Raising a lower bound a few Pauli strings at a time: 4 electrons in 4 orbitals of spiropentane with its C4–C5 bond stretched to 2.30 Å, in a state of higher spin

Spiropentane (C₅H₈, SMILES C1CC12CC2, with its heavy atoms numbered from the left), with its C4–C5 bond stretched from 1.51 to 2.30 Å. Bond lengths in Å: C4–H11 1.08. We keep 4 electrons in 4 atom-centred combinations of RHF/6-31G orbitals, and freeze the other 34. They are 1 = sp(C4→H11), 2 = s(H11), 3 = p(C4), 4 = p(C5).

Here we take a higher spin than the mean field has, and keep the same orbitals and geometry.

With 3 up and 1 down electron there are 16 determinants, which fit in 4 qubits. Qubits 1 and 2 say which orbital has no up electron, as 00, 10, 01 or 11 for orbitals 1 to 4, and qubits 3 and 4 say which holds the down electron. In Pauli strings, with rounded coefficients in millihartree and without its constant or any very small terms, H is defined as this sum:
−180 X1 − 8 Z1 + 6 X2 − 35 Z2 − 165 X3 − 60 Z3 − 2 X4 + 40 Z4 + 7 X1X2 − 275 X1Z2 + 10 Y1Y2 − 5 Z1X2 + 42 Z1Z2 + 4 X1X3 − 100 Z1Z3 + 4 X1Z4 − 2 Z1X4 − 16 Z1Z4 − 2 X2Z3 − 4 Z2X3 − 16 Z2Z3 − 15 X2X4 − 2 X2Z4 − 2 Z2X4 − 94 Z2Z4 + 6 X3X4 − 267 X3Z4 + 12 Y3Y4 + 8 Z3X4 − 11 Z3Z4 + 2 X1X2Z3 + 2 X1Z2X3 − 6 X1Z2Z3 + 2 X1X2X4 + 5 X1Z2Z4 + 2 X1X3Z4 − 2 Z1X2Z3 − 16 Z1X2X4 + 2 Z1Z2X4 + 50 Z1Z2Z4 − 2 Z1X3X4 + 6 Z1X3Z4 − 2 Z1Z3X4 − 2 X2X3X4 − 16 X2Z3X4 + 2 X2Z3Z4 − 5 Z2X3Z4 + 50 Z2Z3Z4 + 2 X1X2X3X4 + 3 X1X2Z3X4 + 6 X1Z2X3Z4 − 4 X1Z2Z3Z4 + 2 Y1Y2Y3Y4 − 3 Z1X2X3X4 − 17 Z1X2Z3X4 + 2 Z1X2Z3Z4 + 4 Z1Z2X3Z4 + 2 Z1Z2Z3X4 − 56 Z1Z2Z3Z4

E₀ is the lowest eigenvalue of this H. Its energy is linear in the moments, the expectation values of Pauli strings. As H is real, we can take the state to be real, so that strings with an odd number of Y's have moment zero. Minimizing ⟨H⟩ over all values of the moments that meet a chosen set of necessary conditions is a semidefinite program, and gives a lower bound (the moment or sum-of-squares hierarchy, or bootstrap).

The conditions that we impose are:
- Box bounds: every moment is within ±1.
- The square O†O has ⟨O†O⟩ ≥ 0 for every real combination O of the operators in a chosen basis, so that their moment matrix ⟨A†B⟩ is positive semidefinite. The basis can hold 1 and any string on one or two qubits, times i if it has an odd number of Y's. Products follow from X² = Y² = Z² = 1, XY = iZ, YZ = iX and ZX = iY. A moment enters the program when it first appears in H or in a condition, so a larger basis can bring new unknowns. So we test a candidate on the known part of its matrix, leaving out the operators whose products with it are new moments.

This H is small enough to diagonalize, so we do that first. To make a trial state, we take the main kets of the exact lowest state, and optimize and round their amplitudes. This trial state, which we don't normalize, gives an upper bound. Its kets give the qubits in order, with Z = 1 on 0 and Z = −1 on 1.
ψ = 50|1010⟩ + 46|0000⟩ + 46|1000⟩ + 36|0010⟩ + 4|0101⟩ − 3|0001⟩ − 3|1001⟩ + 2|0011⟩ + 2|1011⟩
Its energy is U ≈ −985.083. By the gap we mean U minus the lower bound, and by a gain or loss a rise or fall of the lower bound. We also use E₀ to judge our progress and decide when to stop.

We start with these operators in the basis:
Basis: 1, X1, Z1, X2, Z2, X3, Z3, X4, Z4
The bound is then −1397.

At each step we look for single operators or small groups that would rule out the current minimizer, and shortlist them, mainly by cheap estimates that use ψ. We try each candidate by solving again, and keep the one that raises the bound most per operator. Those that we show or work through are picked afterwards: the winner, and a sample that favours large gains and violations. Choices are made before rounding, and ties or very near ties are broken arbitrarily. Gains, losses and computed bounds follow from the rounded gaps, so a very small gain or loss shows as zero. Moments, matrix entries, weights and other diagnostics are each rounded from unrounded values, so they can disagree in the last digits, or show as zero when small. Numbers are computed in floating point unless they are called proved. Proved bounds are rounded outwards, and the windows between them come from the printed numbers. By the minimizer we mean the optimal moments, taken near their analytic centre if they aren't unique.

In tables, O combines the new operators, and perhaps some already in the basis, so that its square has a negative average at the minimizer.

Steps 1 to 8, showing only what we keep:
step | gap | add | O | ⟨O†O⟩ | in ψ | gain
1 | 412 | Z2Z4 | X1 + Z2Z4 − 1 | −3.0 | 1.0 | 95
2 | 317 | Z1Z3 | Z1Z3 − 0.8 X4 − 0.8 | −1.1 | 2.0 | 123
3 | 194.1 | iY1Z2 | iY1Z2 − 0.9 Z1 + 0.9 X2 | −2.3 | 0.87 | 33.8
4 | 160.3 | X2X4 | X1 − X3 + X2X4 | −2.9 | 1.1 | 32.4
5 | 127.9 | X3Z4 | X1 + X3Z4 − 1 | −2.9 | 1.1 | 24.0
6 | 103.9 | X1Z2 | X1Z2 + X3Z4 − 1 | −2.9 | 1.1 | 21.1
7 | 82.8 | iY2X4 | X2X4 + 0.8 iY2X4 − 0.4 Z1 − 0.4 Z1Z3 | −0.58 | 0.31 | 22.2
8 | 60.6 | iZ3Y4 | X2X4 − iZ3Y4 − 0.6 X3 + 0.6 iY2X4 | −1.7 | 1.4 | 14.1

The dual solution is a certificate: it writes ⟨H⟩ as the bound plus nonnegative terms, such as weighted squares. A term's slack is its value in ψ, so the slacks add up to the gap and show where the bound, or ψ, falls short. In a tight certificate, an operator's square can therefore have a large weight only if the operator nearly annihilates ψ. A certificate's split into squares isn't unique, so squares that we quote in different places can come from different splits.

Step 9. The gap is 46.5. We try 51 candidates, and show 9.
Terms with most slack, taking at most one from each block: the square of Z2Z4 − 0.29 Z2 + 0.23 Z3 − 0.33 + … with weight 122 has 11; 4.0(1 − ⟨X1Z2Z3Z4⟩) has 3.7.
The off-diagonal moments that lower the minimizer's energy most, relative to ψ, are ⟨Y1Y2⟩ = −0.63 (0.00 in ψ; coefficient 10 in ⟨H⟩, counting every term with this moment), ⟨X1Z2Z3Z4⟩ = 1 (0.08 in ψ; coefficient −4 in ⟨H⟩) and ⟨Z1Z2X3Z4⟩ = −1 (−0.16 in ψ; coefficient 4 in ⟨H⟩).
add | O | ⟨O†O⟩ | in ψ | gain
iX1Y2 | X2 + Z2 + iX1Y2 − 0.9 | −0.34 | 0.069 | 2.8
Z1Z2 | Z1Z2 + 0.6 X4 − 0.6 iY1Z2 + 0.6 X3Z4 | −1.5 | 0.71 | 6.3
X1Z3 | X1Z3 + 0.7 X2 − 0.7 Z3 + 0.6 X2X4 | −2.1 | 1.0 | 10.5
iY1X3 | iY1Z2 − 0.8 iY1X3 + 0.6 X2 | −0.25 | 0.43 | 2.8
iY1X3, X1X4 | iY1Z2 − iY1X3 − X1X4 | −2.9 | 1.0 | 8.3
Z1X3 | Z1X3 − 0.6 X4 − 0.6 X2X4 + 0.6 Z2Z4 | −1.5 | 1.8 | 8.3
iZ2Y3 | X1Z2 − X3Z4 − 0.9 Z3 + 0.9 iZ2Y3 | −0.35 | 0.025 | 9.3
iY3Z4 | Z3 + 0.9 Z2Z4 − 0.9 iY3Z4 − 0.9 | −0.35 | 0.046 | 11.6
Z3Z4 | X1Z2 − 0.8 Z3Z4 − 0.7 Z2 | −1.0 | 0.70 | 11.3
We keep iY3Z4. To see why iY3Z4 and Z3 go together, note that iY3Z4|1000⟩ = Z3|1010⟩. These kets have amplitudes 46 and 50 in ψ, so they cancel in iY3Z4 − 0.92 Z3. Its square averages to 0.037 in ψ, against 1.0 for iY3Z4 alone. The new certificate has iY3Z4 in the square of iY3Z4 − 0.98 Z3 − 0.48 Z2Z4 + 0.32 X3 + …, with weight 72, and its cross terms with iY3Z4 supply −142 of the coefficient −267 of ⟨X3Z4⟩ in ⟨H⟩.

Step 10. The gap is 34.9. We try 51 candidates, and show 9.
Off the diagonal, the energy is lowered most by ⟨Y1Y2⟩ = −0.59 (0.00 in ψ; coefficient 10 in ⟨H⟩), ⟨X1Z2Z3Z4⟩ = 1 (0.08 in ψ; coefficient −4 in ⟨H⟩), ⟨Z1Z2X3Z4⟩ = −1 (−0.16 in ψ; coefficient 4 in ⟨H⟩) and ⟨X1X2Z3X4⟩ = −1 (0.05 in ψ; coefficient 3 in ⟨H⟩).
The minimizer has ⟨Z1Z3X4⟩ = 0.43 (0.01 in ψ; coefficient −2 in ⟨H⟩) and ⟨Z4⟩ = 0.969. For O = X4 + 0.9 iY4 − 0.4 Z1Z3,
⟨O†O⟩ = 1.97 − 1.8⟨Z4⟩ − 0.8⟨Z1Z3X4⟩ = 1.970 − 1.744 − 0.344 = −0.118, against 0.18 in ψ.
Adding iY4 would bring in the new moment ⟨Y1Z2Y4⟩. It gains 1.1.
Other candidates:
add | O | ⟨O†O⟩ | in ψ | gain
X1X2 | Z3 + 0.7 X1X2 − 0.7 iY3Z4 | −0.79 | 0.60 | 5.0
X1X2, Z2X4, X3X4 | X3X4 − 0.9 Z1 − 0.8 Z2X4 + 0.5 X1X2 | −3.1 | 1.2 | 14.2
X1X2, X3X4 | X1X2 + X3X4 − 0.8 Z1 − 0.8 X2 | −2.6 | 1.7 | 9.8
iY1X2 | Z2 − iY1X2 − 0.8 Z1Z3 − 0.7 X3Z4 | −1.1 | 1.5 | 3.9
Z1Z2 | Z1Z2 + 0.6 X4 − 0.6 iY1Z2 + 0.6 X3Z4 | −1.5 | 0.71 | 6.9
X1Z3 | X1Z3 + 0.6 X2X4 − 0.6 Z2Z4 − 0.6 iY3Z4 | −1.6 | 0.80 | 9.3
Z1X3 | Z1X3 − 0.6 X4 − 0.6 X2X4 + 0.6 Z2Z4 | −1.5 | 1.8 | 8.2
Z1X4 | Z2 − X3 + Z1X4 | −2.9 | 1.0 | 5.1
We keep X1Z3. The new certificate has X1Z3 in the square of Z3 − 0.72 iY3Z4 − 0.42 Z1 − 0.24 X1Z3 + …, with weight 62, and its cross terms with X1Z3 supply −29 of the coefficient −180 of ⟨X1⟩ in ⟨H⟩.

Step 11. The gap is 25.63. We try 50 candidates, and show 7.
(a) The minimizer has ⟨Z1Z2X4⟩ = −1 (−0.01 in ψ; coefficient 2 in ⟨H⟩) and ⟨Z1Z2X3Z4⟩ = −1 (−0.16 in ψ; coefficient 4 in ⟨H⟩). For O = Z1Z2 + 0.7 X4 + 0.7 X3Z4,
⟨O†O⟩ = 1.98 + 1.4⟨Z1Z2X4⟩ + 1.4⟨Z1Z2X3Z4⟩ = 1.98 − 1.40 − 1.40 = −0.82, against 1.7 in ψ.
Adding Z1Z2 would bring in the new moment ⟨Z1Z2X3⟩, and constrain ⟨Z1Z2X3Z4⟩ and ⟨Z1Z2X4⟩, whose box-bound terms have slack 3.4 + 2.0 = 5.4. It gains 6.82.
(b) The minimizer has ⟨Z1X3X4⟩ = 1 (0.01 in ψ; coefficient −2 in ⟨H⟩), ⟨Z1X2X3X4⟩ = 1 (0.04 in ψ; coefficient −3 in ⟨H⟩), ⟨X2⟩ = 0.06 and ⟨Y2Y4⟩ = −0.07. For O = Z1X3 − 0.6 X4 − 0.6 X2X4 + 0.6 Z2Z4,
⟨O†O⟩ = 2.08 − 1.2⟨Z1X3X4⟩ − 1.2⟨Z1X2X3X4⟩ + 1.2⟨Z1Z2X3Z4⟩ + 0.72⟨X2⟩ + 0.72⟨Y2Y4⟩ = 2.08 − 1.20 − 1.20 − 1.20 + 0.04 − 0.05 = −1.53, against 1.8 in ψ.
Adding Z1X3 would bring in 4 new moments, and constrain ⟨Z1Z2X3Z4⟩, ⟨Z1X2X3X4⟩ and ⟨Z1X3X4⟩, whose box-bound terms have slack 3.4 + 2.9 + 2.0 = 8.3. It gains 8.04.
Gains from other candidates: iY4 → 1.35; X1X4 → 4.22; Z1X4 → 5.90; Z1Z4 → 1.26; Z3Z4 → 1.95.
We keep Z1X3. Note that Z1X3|1000⟩ = Z1|1010⟩. These kets have amplitudes 46 and 50 in ψ, so they cancel in Z1X3 − 0.92 Z1. Its square averages to 0.048 in ψ, against 1.0 for Z1X3 alone. The new certificate has Z1X3 in the square of Z1X3 + 0.89 Z3 − 0.84 X3 − 0.53 Z1 + 0.44 Z2Z4 + …, with weight 4.5, and its cross terms with Z1X3 supply all of the coefficient 4 of ⟨Z1Z2X3Z4⟩ in ⟨H⟩.

Step 12. The gap is 17.59. We try 50 candidates, and show 10.
Terms with most slack: the square of X1Z2 + 0.78 X2X4 − 0.75 iY1Z2 − 0.71 X1 + … with weight 21 has 3.6; 2.0(1 + ⟨X1X2X3X4⟩) has 2.1.
Off the diagonal, the energy is lowered most by ⟨Y1Y2⟩ = −0.63 (0.00 in ψ; coefficient 10 in ⟨H⟩), ⟨X1X2X3X4⟩ = −1 (0.05 in ψ; coefficient 2 in ⟨H⟩) and ⟨Y1Y2Y3Y4⟩ = −1 (0.05 in ψ; coefficient 2 in ⟨H⟩).
The minimizer has ⟨X2⟩ = 0.055 (0.00 in ψ; coefficient 6 in ⟨H⟩), ⟨X2Z4⟩ = 0.032 (0.003 in ψ; coefficient −2 in ⟨H⟩), ⟨X3⟩ = 0.963, ⟨X2X3⟩ = 0.026, ⟨X3Z4⟩ = 0.9792 and ⟨X2X3Z4⟩ = −0.006. For O = X3 − Z4 + 0.8 X2 − 0.8 X2X3,
⟨O†O⟩ = 3.28 − 2⟨X3Z4⟩ + 1.6⟨X2X3⟩ − 1.6⟨X2⟩ − 1.6⟨X2Z4⟩ + 1.6⟨X2X3Z4⟩ − 1.28⟨X3⟩ = 3.2800 (diagonal) − 3.2982 (cross terms) = −0.0182, against 0.062 in ψ.
Adding X2X3 would bring in the new moments ⟨X1X2X3⟩, ⟨Y1Y2X3⟩ and ⟨Z2X3X4⟩. It gains 0.34.
Other candidates:
add | O | ⟨O†O⟩ | in ψ | gain
Z1X2 | iY2X4 − 0.7 Z1X2 + 0.7 X2X4 | −0.81 | 0.58 | 4.96
Z1Z2, Z3X4 | Z1Z2 − 0.8 Z1 + 0.8 Z3X4 | −1.4 | 0.69 | 8.24
X1X3 | X1X3 + X2X4 + 0.6 iY2X4 − 0.6 Z2Z4 | −1.7 | 0.39 | 2.33
X1X4 | iY1Z2 − X1X4 + 0.6 X4 − 0.6 Z1X3 | −1.7 | 0.36 | 4.49
iY1X4 | X1Z2 − 0.7 X1 − 0.7 iY1X4 | −0.81 | 0.58 | 4.49
iY1Z4 | iY1Z2 − 0.8 iY1Z4 + 0.5 X2 | −0.30 | 0.30 | 1.70
Z1Z4 | Z1Z4 − 0.9 Z1X3 − 0.5 iZ3Y4 | −0.22 | 0.29 | 1.38
iX2Y3 | iY1Z2 − 0.9 Z1X3 − 0.4 Z1Z3 − 0.3 iX2Y3 + 0.2 X2 + 0.2 X4 | −0.050 | 0.32 | 0.66
Z2X4 | Z2X4 − 0.8 X4 + 0.8 Z1Z3 | −1.4 | 0.69 | 4.99
We keep Z2X4. The new certificate has Z2X4 in the square of X3Z4 + 0.91 X1 + 0.42 Z1Z3 + 0.33 Z2X4 − 1.7 + …, with weight 7.2, and its cross terms with Z2X4 supply all of the coefficient 2 of ⟨Z1Z2Z3X4⟩ in ⟨H⟩.

Step 13. The gap is 12.60. We try 51 candidates, and show 9.
Terms with most slack: the square of X1Z2 + 0.86 X2X4 + 0.77 iY2X4 − 0.64 iY1Z2 + … with weight 27 has 3.4; 2.0(1 + ⟨X1X2X3X4⟩) has 2.1; 2.0(1 + ⟨Y1Y2Y3Y4⟩) has 2.1.
(a) The minimizer has ⟨Y1Y2⟩ = −0.51 (0.00 in ψ; coefficient 10 in ⟨H⟩) and ⟨Z2Z4⟩ = 0.98. For O = Z2 − 0.9 Z4 − 0.5 iY1X2,
⟨O†O⟩ = 2.06 − 1.8⟨Z2Z4⟩ + ⟨Y1Y2⟩ = 2.06 − 1.76 − 0.51 = −0.21, against 0.27 in ψ.
Adding iY1X2 would bring in 4 new moments. It gains 2.86.
(b) The minimizer has ⟨Z2X3⟩ = 0.95. For O = X2 + 0.9 iY2X3 + 0.5 iY1Z2,
⟨O†O⟩ = 2.06 − 1.8⟨Z2X3⟩ + ⟨Y1Y2⟩ = 2.060 − 1.710 − 0.510 = −0.160, against 0.30 in ψ.
Adding iY2X3 would bring in 4 new moments. It gains 2.12.
Gains from other candidates: X1X2 → 2.64; X1X2 and X3X4 → 5.47; X1X3 → 2.18; Z2Z3 → 0.85; X2Z4 → 2.51; iZ2Y4 → 0.98; X3X4 → 1.10.
We keep iY1X2.

Step 14. The gap is 9.74. We try 50 candidates, and show 9.
(a) The minimizer has ⟨Z1X3X4⟩ = 0.16 (0.01 in ψ; coefficient −2 in ⟨H⟩), ⟨X3⟩ = 0.97 and ⟨Z1X4⟩ = 0.01. For O = Z1 + X4 − Z1X3 − X3X4,
⟨O†O⟩ = 4 + 4⟨Z1X4⟩ − 4⟨X3⟩ − 4⟨Z1X3X4⟩ = 4.00 + 0.04 − 3.88 − 0.64 = −0.48, against 0.021 in ψ.
Adding X3X4 would bring in the new moments ⟨X1X3X4⟩ and ⟨X1Z2X3X4⟩. It gains 0.87.
(b) The minimizer has ⟨Z1X2Z3Z4⟩ = −1 (0.00 in ψ; coefficient 2 in ⟨H⟩), ⟨Z4⟩ = 0.98 and ⟨Z1X2Z3⟩ = 0.06. For O = X2Z4 − 0.7 X2 + 0.7 Z1Z3,
⟨O†O⟩ = 1.98 − 1.4⟨Z4⟩ + 1.4⟨Z1X2Z3Z4⟩ − 0.98⟨Z1X2Z3⟩ = 1.98 − 1.37 − 1.40 − 0.06 = −0.85, against 0.60 in ψ.
Adding X2Z4 would bring in 4 new moments, and constrain ⟨Z1X2Z3Z4⟩, whose box-bound term has slack 2.0. It gains 2.38.
Gains from other candidates: X1X2 and X3X4 → 3.15; X1X3 → 2.19; Y1Y3 → 0.55; iY1Z3 → 0.85; iX1Y4 → 0.43; Z1X4 → 0.59; Z1Z4 → 0.64.
We keep X2Z4. Note that X2Z4|1010⟩ = X2|1010⟩. So this ket of ψ is annihilated by X2Z4 − X2. Its square averages to 0.021 in ψ, against 1.0 for X2Z4 alone. The new certificate has X2Z4 in the square of X1Z2 + 0.98 X2X4 + 0.89 iY2X4 + 0.58 X2Z4 − 0.57 X2 + …, with weight 9.3.

Step 15. The gap is 7.36. We try 49 candidates, and show 9.
Terms with most slack: 2.0(1 + ⟨X1X2X3X4⟩) has 2.1; 2.0(1 + ⟨Y1Y2Y3Y4⟩) has 2.1; the square of X2X4 + iY2X4 + 0.99 Z2Z4 − 0.59 X3 + … with weight 40 has 1.4.
(a) The minimizer has ⟨X1X2X3X4⟩ = −1 (0.05 in ψ; coefficient 2 in ⟨H⟩), ⟨Z2⟩ = 0.98, ⟨Y2Y4⟩ = −0.05 and ⟨X1Z2X3Z4⟩ = 0.98. For O = X1X3 + X2X4 + 0.6 iY2X4 − 0.6 Z2Z4,
⟨O†O⟩ = 2.72 + 2⟨X1X2X3X4⟩ − 1.2⟨X1Z2X3Z4⟩ − 1.2⟨Z2⟩ + 1.2⟨Y2Y4⟩ = 2.72 − 2.00 − 1.18 − 1.18 − 0.06 = −1.70, against 0.39 in ψ.
Adding X1X3 would bring in 4 new moments, and constrain ⟨X1X2X3X4⟩, whose box-bound term has slack 2.1. It gains 2.19.
(b) The minimizer has ⟨X3⟩ = 0.97 and ⟨X1X2X4⟩ = 0.05. For O = X3X4 − 0.7 X4 + 0.7 X1X2,
⟨O†O⟩ = 1.98 − 1.4⟨X3⟩ + 1.4⟨X1X2X3X4⟩ − 0.98⟨X1X2X4⟩ = 1.98 − 1.36 − 1.40 − 0.05 = −0.83, against 0.64 in ψ.
Adding X1X2 and X3X4 would bring in the new moments ⟨X1X3X4⟩, ⟨X1X2X3Z4⟩ and ⟨X1Z2X3X4⟩, and constrain ⟨X1X2X3X4⟩, whose box-bound term has slack 2.1. They gain 2.96, and separately they gain 0.20 and 0.78.
Gains from other candidates: iY1 → 0.15; iY2 → 0.18; Y1Y3, iX2Y4 and Y2Y4 → 2.99; iY1Z3 → 0.76; iY1X4 → 0.32; Z2Z3 → 0.27; iY2Z4 → 0.15.
We keep X1X3. Note that X1X3|0000⟩ = Z2Z4|1010⟩. These kets have amplitudes 46 and 50 in ψ, so they cancel in X1X3 − 0.92 Z2Z4. Its square averages to 0.037 in ψ, against 1.0 for X1X3 alone. The new certificate has X1X3 in the square of Z3 − 0.91 iY3Z4 + 0.74 Z2Z4 − 0.52 X1X3 − 0.78 + …, with weight 14.

Step 16. The gap is 5.17. We try 48 candidates, and show 9.
(a) The minimizer has ⟨Y1Y2Y3Y4⟩ = −1 (0.05 in ψ; coefficient 2 in ⟨H⟩) and ⟨Z2⟩ = 0.98. For O = Y1Y2 − 0.7 iY1X2 + 0.7 Y3Y4,
⟨O†O⟩ = 1.98 − 1.4⟨Z2⟩ + 1.4⟨Y1Y2Y3Y4⟩ = 1.98 − 1.37 − 1.40 = −0.79, against 0.65 in ψ.
Adding Y1Y2 and Y3Y4 would bring in 5 new moments, and constrain ⟨Y1Y2Y3Y4⟩, whose box-bound term has slack 2.1. They gain 3.22, and separately they gain 0.30 and 1.00.
(b) The minimizer has ⟨Z4⟩ = 0.98. For O = Y2Y4 + 0.7 Y1Y3 − 0.7 iY2X4,
⟨O†O⟩ = 1.98 + 1.4⟨Y1Y2Y3Y4⟩ − 1.4⟨Z4⟩ = 1.98 − 1.40 − 1.37 = −0.79, against 0.66 in ψ.
Adding Y1Y3 and Y2Y4 would bring in 17 new moments, and constrain ⟨Y1Y2Y3Y4⟩, whose box-bound term has slack 2.1. They gain 2.66, and separately they gain 0.47 and 0.04.
Gains from other candidates: Y1Y2, iY3X4 and Y3Y4 → 3.41; Z1X2 → 0.28; iX1Y4 → 0.43; Z1X4 → 0.66; X3X4 → 0.79; iX3Y4 → 0.91; Z3Z4 → 0.95.
We keep Y1Y2 and Y3Y4. Note that Y1Y2|1010⟩ = iY1X2|1010⟩. So this ket of ψ is annihilated by Y1Y2 − iY1X2. Its square averages to 0.008 in ψ, against 1.0 for Y1Y2 alone. The new certificate has Y1Y2 in the square of Z1 + 0.99 Z2Z4 − 0.71 Y1Y2 + 0.62 iY1X2 − 0.37 Y3Y4 − 1.02 + …, with weight 3.8, and its cross terms with Y1Y2 supply all of the coefficient 2 of ⟨Y1Y2Y3Y4⟩ in ⟨H⟩.

If a square averages to −v at the minimizer, forcing it up to zero should raise the bound by about kv²/2, where k is its stiffness. A new operator often gains more than that, since it allows other squares too. One extra solve gives the stiffness of every square: 1/k = gᵀ(∇²Φ)⁻¹g, where g is the gradient of that average with respect to the independent moments, and Φ = −μ Σ log det is the interior-point solver's barrier, summed over the blocks and scalar inequalities, at the central path's point with μ = gap/200. These estimates can be a poor guide, so we leave them out at steps where box bounds account for much of the gap, and out of a step's table, or its set of worked examples, if that has an estimate far above the gap.

Step 17. The gap is 1.951. We try 46 candidates, and show 9.
Terms with most slack: the square of Z2Z4 + 0.85 iY2X4 + 0.84 X2X4 + 0.63 + … with weight 53 has 1.0.
Off the diagonal, the energy is lowered most by ⟨Y1Y2⟩ = −0.07 (0.00 in ψ; coefficient 10 in ⟨H⟩), ⟨Z1X2X4⟩ = 0.09 (0.05 in ψ; coefficient −16 in ⟨H⟩) and ⟨Z1X2Z3X4⟩ = 0.08 (0.05 in ψ; coefficient −17 in ⟨H⟩).
add | lowest eigenvector of the enlarged matrix | eigenvalue −v | eigenvector's square in ψ | k | kv²/2 | gain
X1X2 | 0.6 Z3 + 0.5 X1X2 − 0.4 X1Z3 − 0.2 X2 + … | −0.016 | 0.0090 | 93 | 0.012 | 0.045
iY1X3 | 0.7 Z1X3 − 0.5 iY1X3 + 0.2 X1Z3 − 0.2 Z2 + … | −0.0028 | 0.010 | 2800 | 0.011 | 0.032
iY1Z3 | 0.5 Z1Z3 − 0.5 iY1Z3 + 0.4 iY1X2 − 0.4 Y1Y2 + … | −0.016 | 0.0051 | 520 | 0.067 | 0.182
X1X4 | 0.5 X1X4 + 0.5 Z1X3 + 0.3 X1Z3 − 0.3 Z3 + … | −0.066 | 0.010 | 30 | 0.065 | 0.351
Z1X4 | 0.5 X3 − 0.4 Y3Y4 − 0.4 iZ3Y4 − 0.2 Z1X4 + … | −0.016 | 0.010 | 1300 | 0.17 | 0.345
iY2Z3 | 0.6 Z2X4 − 0.6 X4 − 0.3 X1Z3 − 0.04 iY2Z3 + … | −0.0011 | 0.0041 | 2100 | 0.001 | 0.017
iX2Y4 | 0.7 X2X4 + 0.4 iX2Y4 + 0.3 iY2X4 + 0.1 Z1X3 + … | −0.0048 | 0.0042 | 15000 | 0.17 | 0.358
X3X4 | 0.5 X3X4 + 0.5 Z1X3 − 0.4 Z1 − 0.3 X4 + … | −0.092 | 0.0038 | 49 | 0.21 | 0.217
iX3Y4 | 0.5 iX3Y4 − 0.5 Z1X3 + 0.4 Z1 + 0.3 X4 + … | −0.054 | 0.0065 | 88 | 0.13 | 0.336
We keep iX2Y4.

Step 18. The gap is 1.593. We try 45 candidates.
As a check, we then solve for each operator not yet in the basis, with these gains: iY1 → 0.017; iY2 → 0.097; iY3 → 0.151; iY4 → 0.219; X1X2 → 0.032; iX1Y2 → 0.028; Z1X2 → 0.049; iZ1Y2 → 0.045; Z1Z2 → 0.111; iX1Y3 → 0.054; iY1X3 → 0.040; Y1Y3 → 0.133; iY1Z3 → 0.384; iZ1Y3 → 0.216; X1X4 → 0.255; iX1Y4 → 0.109; X1Z4 → 0.213; iY1X4 → 0.117; Y1Y4 → 0.200; iY1Z4 → 0.110; Z1X4 → 0.243; iZ1Y4 → 0.246; Z1Z4 → 0.223; X2X3 → 0.054; iX2Y3 → 0.169; X2Z3 → 0.192; iY2X3 → 0.015; Y2Y3 → 0.161; iY2Z3 → 0.130; Z2X3 → 0.132; iZ2Y3 → 0.091; Z2Z3 → 0.089; Y2Y4 → 0.150; iY2Z4 → 0.053; iZ2Y4 → 0.209; X3X4 → 0.181; iX3Y4 → 0.234; iY3X4 → 0.206; Z3X4 → 0.076; Z3Z4 → 0.213.
The best of these is also the best of our candidates. We keep iY1Z3. The new certificate has iY1Z3 in the square of Z2Z4 + 0.96 iY1Z3 − 0.77 Z1Z3 − 0.97 + …, with weight 20, and its cross terms with iY1Z3 supply −29 of the coefficient −180 of ⟨X1⟩ in ⟨H⟩.

Steps 19 and 20, showing only what we keep:
step | gap | add | O | ⟨O†O⟩ | in ψ | gain
19 | 1.209 | Z1Z4 | Z1X3 − Z1Z4 + 0.6 X2 − 0.6 X2Z4 + 0.2 X1Z3 − 0.1 Z2X4 | −0.012 | 0.020 | 0.414
20 | 0.795 | Z1X4 | (no short one found with round coefficients and a sizeable violation) | – | – | 0.164

With 21 operators added, the bound is −985.714 and the gap is 0.631. We stop here, because little is left to gain in this way.

Putting every allowed operator into the basis would leave a gap of 0.526.

A cheaper search takes the candidate with the highest score per operator at each step, without trying the others. Let −v be the lowest eigenvalue that the candidate's block would have at the minimizer, and s the average in ψ of that eigenvector's square. From the same start, each score picks up to 13 operators, and stops sooner if it finds no candidate that fits. These are its picks, and the gap after each:
By the violation v: X1Z2 → 392; X3Z4 → 368; X2X4 → 346; Z3Z4 → 266.0; Z1X2 → 250.4; Z1Z2 → 190.6; Z3X4 → 174.8; Z1Z3 → 36.8; X1Z3 → 27.60; Z1X3 → 21.21; X1X3 → 18.39; iX2Y4 → 7.71; Z1Z4 → 6.32.
By the relative violation v/(v + s): Z2X3 → 404; X1X3 → 398; iY1Z4 → 333; Z1Z4 → 274.6; iZ2Y3 → 252.7; X1Z2 → 241.9; X1Z4 → 229.2; Z2Z3 → 128.5; iX3Y4 → 103.9; iY2X3 → 102.2; iY2Z4 → 90.1; iX1Y2 → 88.1; Z2X4 → 81.5.
By their product v²/(v + s): X1Z2 → 392; X3Z4 → 368; Z3Z4 → 310; X2X4 → 266.0; Z1X2 → 250.4; Z1Z2 → 190.6; Z3X4 → 174.8; Z1Z3 → 36.8; X1Z3 → 27.60; Z1X3 → 21.21; X1X3 → 18.39; iY3X4 → 8.16; X2Z4 → 7.59.
The search above left 9.74 after 13 operators.

The sum-of-squares certificate for the conditions that we chose, rounded to rational numbers and verified in exact arithmetic, proves E₀ ≥ −985.714. These are some of its main squares:
weight | operator | slack
90 | Z2 − 0.55 X1 − 0.48 Z4 + 0.3 + … | 0.08
71 | X2X4 + 0.84 iY2X4 + 0.14 iX2Y4 + 0.14 X1Z2 + … | 0.17
49 | Z1Z4 − 0.94 Z1X3 − 0.51 X1X3 + 0.4 X1Z2 + … | 0.08
40 | iY1Z2 − 0.91 Z1 + 0.37 Z3 + 0.73 + … | 0.05
39 | Z2Z4 − 0.71 Z1Z3 + 0.62 iY1Z3 − 0.6 iY3Z4 + … | 0.08
25 | iZ3Y4 + 0.99 Y3Y4 − 0.49 X3Z4 + 0.73 + … | 0.05

With the trial state, we have proved −985.714 ≤ E₀ ≤ −985.083, a window of 0.631. Our earlier diagonalization gave E₀ ≈ −985.609, so the lower bound is off by 0.105 and the upper by 0.526.